Quantum Max Cut on a graph with 8 vertices and 13 edges

On 8 qubits, hᵢⱼ = (1 − SWAPᵢⱼ)/2 projects on a singlet. Bound the top eigenvalue λ of Σ hᵢⱼ over the 13 edges 1–2, 1–7, 2–3, 2–7, 3–4, 3–5, 4–5, 4–8, 5–6, 5–8, 6–7, 6–8, 7–8.

Bounds are rounded outwards (lower ones down, upper ones up). Percentages come from the printed bounds, and the share of λ that the matching achieves is rounded down.

Any state's score bounds λ from below. A maximum cut, {1,3,6,8} | {2,4,5,7}, misses 2–7, 4–5, 6–8, and scores 10/2 as a product state. Singlets on the matching 1–7, 2–3, 4–8, 5–6 leave 1/4 on the other edges, and score 4 + 9/4 = 6.25.

From above, a star of d edges has Σh ≤ (d+1)/2, so the positive parts of 2⟨h⟩ − 1 form a fractional matching. Its dual, yᵢ + yⱼ ≥ 1 with y = 1/2 on every vertex, gives λ ≤ (13 + 4)/2 = 8.5.

Squares of Hermitian operators are nonnegative, and expand by h² = h and {hᵢⱼ, hᵢₖ} = (hᵢⱼ + hᵢₖ − hⱼₖ)/2.
  (7 − 4(h₂₃ + h₃₄) − 3h₃₅)² = 49 − 26(h₂₃ + h₃₄) − 21h₃₅ − 8h₂₄ − 6(h₂₅ + h₄₅), weight 12
  (3 − (h₃₅ + h₄₅ + h₅₈) − 2h₅₆)² = 9 − 3(h₃₅ + h₄₅ + h₅₈) − 5h₅₆ − 0.5(h₃₄ + h₃₈ + h₄₈) − (h₃₆ + h₄₆ + h₆₈), weight 24
  (4 − 3h₅₆ − 2h₆₇ − h₆₈)² = 16 − 10.5h₅₆ − 8h₆₇ − 4.5h₆₈ − 3h₅₇ − 1.5h₅₈ − h₇₈, weight 19
  (5 − 3(h₄₈ + h₇₈) − (h₅₈ + h₆₈))² = 25 − 13.5(h₄₈ + h₇₈) − 5.5(h₅₈ + h₆₈) − 1.5(h₄₅ + h₄₆ + h₅₇ + h₆₇) − 4.5h₄₇ − 0.5h₅₆, weight 11
  (3 − 2(h₁₂ + h₁₇ + h₂₇))² = 9 − 6(h₁₂ + h₁₇ + h₂₇), weight 54
  (3 − 2(h₄₅ + h₄₈ + h₅₈))² = 9 − 6(h₄₅ + h₄₈ + h₅₈), weight 27
  (3 − 2(h₆₇ + h₆₈ + h₇₈))² = 9 − 6(h₆₇ + h₆₈ + h₇₈), weight 26
The weighted sum is ≥ 0, with constant 12×49 + 24×9 + 19×16 + 11×25 + 54×9 + 27×9 + 26×9 = 2346. Dropping non-edges, each coefficient of −h should reach 324:
  1–2: 54×6 = 324
  1–7: 54×6 = 324
  2–3: 12×26 = 312, short by 12
  2–7: 54×6 = 324
  3–4: 12×26 + 24×0.5 = 324
  3–5: 12×21 + 24×3 = 324
  4–5: 12×6 + 24×3 + 11×1.5 + 27×6 = 322.5, short by 1.5
  4–8: 24×0.5 + 11×13.5 + 27×6 = 322.5, short by 1.5
  5–6: 24×5 + 19×10.5 + 11×0.5 = 325
  5–8: 24×3 + 19×1.5 + 11×5.5 + 27×6 = 323, short by 1
  6–7: 19×8 + 11×1.5 + 26×6 = 324.5
  6–8: 24×1 + 19×4.5 + 11×5.5 + 26×6 = 326
  7–8: 19×1 + 11×13.5 + 26×6 = 323.5, short by 0.5
Since h ≤ 1, λ ≤ (2346 + 16.5)/324 < 7.2917.

Diagonalization certifies 6.89795 ≤ λ ≤ 6.89796. Measured from the lower end, the stars are 23% off and these squares 5.7%. At level k of a hierarchy, a semidefinite program finds the best sum of squares of degree-k polynomials in Paulis or swaps:
  Pauli level 1 (28 moments): λ ≤ 8.7176, 26% off
  swap level 1 (238 moments): λ ≤ 6.9923, 1.4% off
  Pauli level 2 (238 moments): λ ≤ 6.9067, 0.13% off
  swap level 1 plus products of two edges (619 moments, 0.6 s): λ ≤ 6.89796, <0.001% off

Uncertified ⟨h⟩ at swap level 1 (in brackets, the top eigenstate): 0.70 (0.78) on 1–2, 0.64 (0.58) on 1–7, 0.71 (0.67) on 2–3, 0.15 (0.11) on 2–7, 0.62 (0.65) on 3–4, 0.53 (0.52) on 3–5, 0.25 (0.18) on 4–5, 0.77 (0.77) on 4–8, 0.79 (0.77) on 5–6, 0.41 (0.47) on 5–8, 0.64 (0.67) on 6–7, 0.22 (0.17) on 6–8, 0.57 (0.56) on 7–8. The relaxation puts 4.040 on the 10 pairs within {4…8}, where a total spin ≥ 1/2 allows (5 − 1)(5 + 3)/8 = 4. That constraint alone gives 6.9822, closing 11% of the gap.

Total spin 4 scores 0. For each lower total spin S, the top eigenvalue, and its bound from swap level 1 with ⟨hS²⟩ = S(S+1)⟨h⟩ imposed:
  S = 3, irrep [7,1], dimension 8 − 1 = 7: x/2 ≈ 2.855, where x³ − 10x² + 28x − 20 = 0; bound 2.873
  S = 2, irrep [6,2], dimension 28 − 8 = 20: 5.067; bound 5.140
  S = 1, irrep [5,3], dimension 56 − 28 = 28: 6.319; bound 6.526
  S = 0, irrep [4,4], dimension 70 − 56 = 14: 6.898; bound 6.957
Only S = 0 has a bound reaching λ.

By the printed squares alone, the matching achieves 6.25/7.2917 ≥ 85.7% of λ.